Testing the harmonic approximation for a quadratic-plus-quartic potential in three dimensions

(a) A particle in three dimensions has H = −∇² + V with V = r⁴/2 + r²/2 (ħ²/2m = 1). E₀ is its lowest energy with angular momentum ℓ = 3. Let C be the estimate of E₀ from the harmonic approximation at the minimum of V. Prove or refute the claim E₀ ≥ C.
(b) As in (a), with V = r⁴/2 + r².
(c) As in (a), with V = r⁴/2 + 9r².

Bounds are rounded outwards (lower ones down, upper ones up), and in the proof C is rounded towards E₀. Gaps and percentages come from the rounded numbers as printed.

(a) Writing ψ = r³Yf(r), with Y a spherical harmonic, makes f a radial function in 9 dimensions, with ∇²f = f″ + 8f′/r and weight r⁸.

V is least at r = 0, where V ≈ (1/2)r², a 9-dimensional oscillator. So C = 9√(1/2) = 9√2/2 < 6.37.

For real W(r), integrating ‖f′ + Wf‖² by parts gives H = A†A + U, with A = d/dr + W and U = V + div W − W², where div W = W′ + 8W/r (it is enough to treat f that vanish near r = 0). As A†A ≥ 0, E₀ ≥ inf U, and a number lies under U if the difference can be written with no negative term. With W = ar, U = r⁴/2 + (1/2 − a²)r² + 9a, and inf U is largest near a = 1.75. For W = 5r/3,
  div W = 15 and W² = 25r²/9
  U = r⁴/2 − 41r²/18 + 15
  U − 99/8 = r⁴/2 − 41r²/18 + 21/8 = (1/2)(r² − 41/18)² + 5/162 ≥ 0
so E₀ ≥ 99/8 > 12.37. That exceeds C, so the claim is true here.

Upper bound. The mean energy of any trial state is at least E₀. The state f = e^(−ar²/2) has ⟨rⁿ⁺²⟩/⟨rⁿ⟩ = (n + 9)/(2a), and kinetic energy 9a/2. So ⟨H⟩ = 9a/2 + 99/(8a²) + 9/(4a), which has a minimum near a = 1.86, and a = 9/5 gives E₀ ≤ 81/10 + 275/72 + 5/4 = 4741/360 < 13.17.

A more flexible state does better. Take f = (1 + r²/2)φ with φ = e^(−9r²/8), so that f′/φ = −9r³/8 − 5r/4. Averaging over the normalized φ², ⟨rⁿ⁺²⟩/⟨rⁿ⟩ = 2(n + 9)/9, so ⟨r²⟩ = 2, ⟨r⁴⟩ = 44/9, ⟨r⁶⟩ = 1144/81 and ⟨r⁸⟩ = 11440/243. Then
  norm = ⟨r⁴/4 + r² + 1⟩ = 11/9 + 2 + 1 = 38/9
  kinetic = ⟨81r⁶/64 + 45r⁴/16 + 25r²/16⟩ = 143/8 + 55/4 + 25/8 = 139/4
  potential = ⟨r⁸/8 + 5r⁶/8 + r⁴ + r²/2⟩ = 1430/243 + 715/81 + 44/9 + 1 = 5006/243
and E₀ ≤ (139/4 + 5006/243)/(38/9) = 53801/4104 < 13.11.

So 12.37 ≤ E₀ ≤ 13.11, a gap of 5.6% of the height above the bottom of the well. Numerically (uncertified) E₀ ≈ 13.101. On the same scale the lower bound misses it by 5.6%, and the upper bounds 13.17 and 13.11 by 0.53% and 0.069%. C ≈ 6.364 lies below the numerical E₀ by 51% of that scale.

(b) V is least at r = 0, where V ≈ r², a 9-dimensional oscillator. So C = 9.

With W = ar, U = r⁴/2 + (1 − a²)r² + 9a, and inf U is largest near a = 1.85. For W = 2r,
  div W = 18 and W² = 4r²
  U = r⁴/2 − 3r² + 18
  U − 27/2 = r⁴/2 − 3r² + 9/2 = (1/2)(r² − 3)² ≥ 0
so E₀ ≥ 27/2 = 13.5. That exceeds C, so the claim is true here.

Upper bound. The state f = e^(−ar²/2) has ⟨rⁿ⁺²⟩/⟨rⁿ⟩ = (n + 9)/(2a), and kinetic energy 9a/2. So ⟨H⟩ = 9a/2 + 99/(8a²) + 9/(2a), which has a minimum near a = 1.95, and a = 2 gives E₀ ≤ 9 + 99/32 + 9/4 = 459/32 < 14.344.

A more flexible state does better. Take f = (1 + r²)φ with φ = e^(−5r²/4), so that f′/φ = −5r³/2 − r/2. Averaging over the normalized φ², ⟨rⁿ⁺²⟩/⟨rⁿ⟩ = (n + 9)/5, so ⟨r²⟩ = 9/5, ⟨r⁴⟩ = 99/25, ⟨r⁶⟩ = 1287/125 and ⟨r⁸⟩ = 3861/125. Then
  norm = ⟨r⁴ + 2r² + 1⟩ = 99/25 + 18/5 + 1 = 214/25
  kinetic = ⟨25r⁶/4 + 5r⁴/2 + r²/4⟩ = 1287/20 + 99/10 + 9/20 = 747/10
  potential = ⟨r⁸/2 + 2r⁶ + 5r⁴/2 + r²⟩ = 3861/250 + 2574/125 + 99/10 + 9/5 = 5967/125
and E₀ ≤ (747/10 + 5967/125)/(214/25) = 30609/2140 < 14.304.

So 13.500 ≤ E₀ ≤ 14.304, a gap of 5.6% of the height above the bottom of the well. Numerically (uncertified) E₀ ≈ 14.2926. On the same scale the lower bound misses it by 5.5%, and the upper bounds 14.344 and 14.304 by 0.36% and 0.080%. C = 9 lies below the numerical E₀ by 37% of that scale.

(c) V is least at r = 0, where V ≈ 9r², a 9-dimensional oscillator. So C = 9·3 = 27.

With W = ar, U = r⁴/2 + (9 − a²)r² + 9a, and inf U is largest near a = 3.22. For W = 13r/4,
  div W = 117/4 and W² = 169r²/16
  U = r⁴/2 − 25r²/16 + 117/4
  U − 28 = r⁴/2 − 25r²/16 + 5/4 = (1/2)(r² − 25/16)² + 15/512 ≥ 0
so E₀ ≥ 28. That exceeds C, so the claim is true here.

Upper bound. The state f = e^(−ar²/2) has ⟨rⁿ⁺²⟩/⟨rⁿ⟩ = (n + 9)/(2a), and kinetic energy 9a/2. So ⟨H⟩ = 9a/2 + 99/(8a²) + 81/(2a), which has a minimum near a = 3.27, and a = 13/4 gives E₀ ≤ 117/8 + 198/169 + 162/13 = 38205/1352 < 28.2582.

So 28.0000 ≤ E₀ ≤ 28.2582, a gap of 0.91% of the height above the bottom of the well. Numerically (uncertified) E₀ ≈ 28.25370. On the same scale the lower bound misses it by 0.90%, and the upper by 0.016%. C = 27 lies below the numerical E₀ by 4.4% of that scale.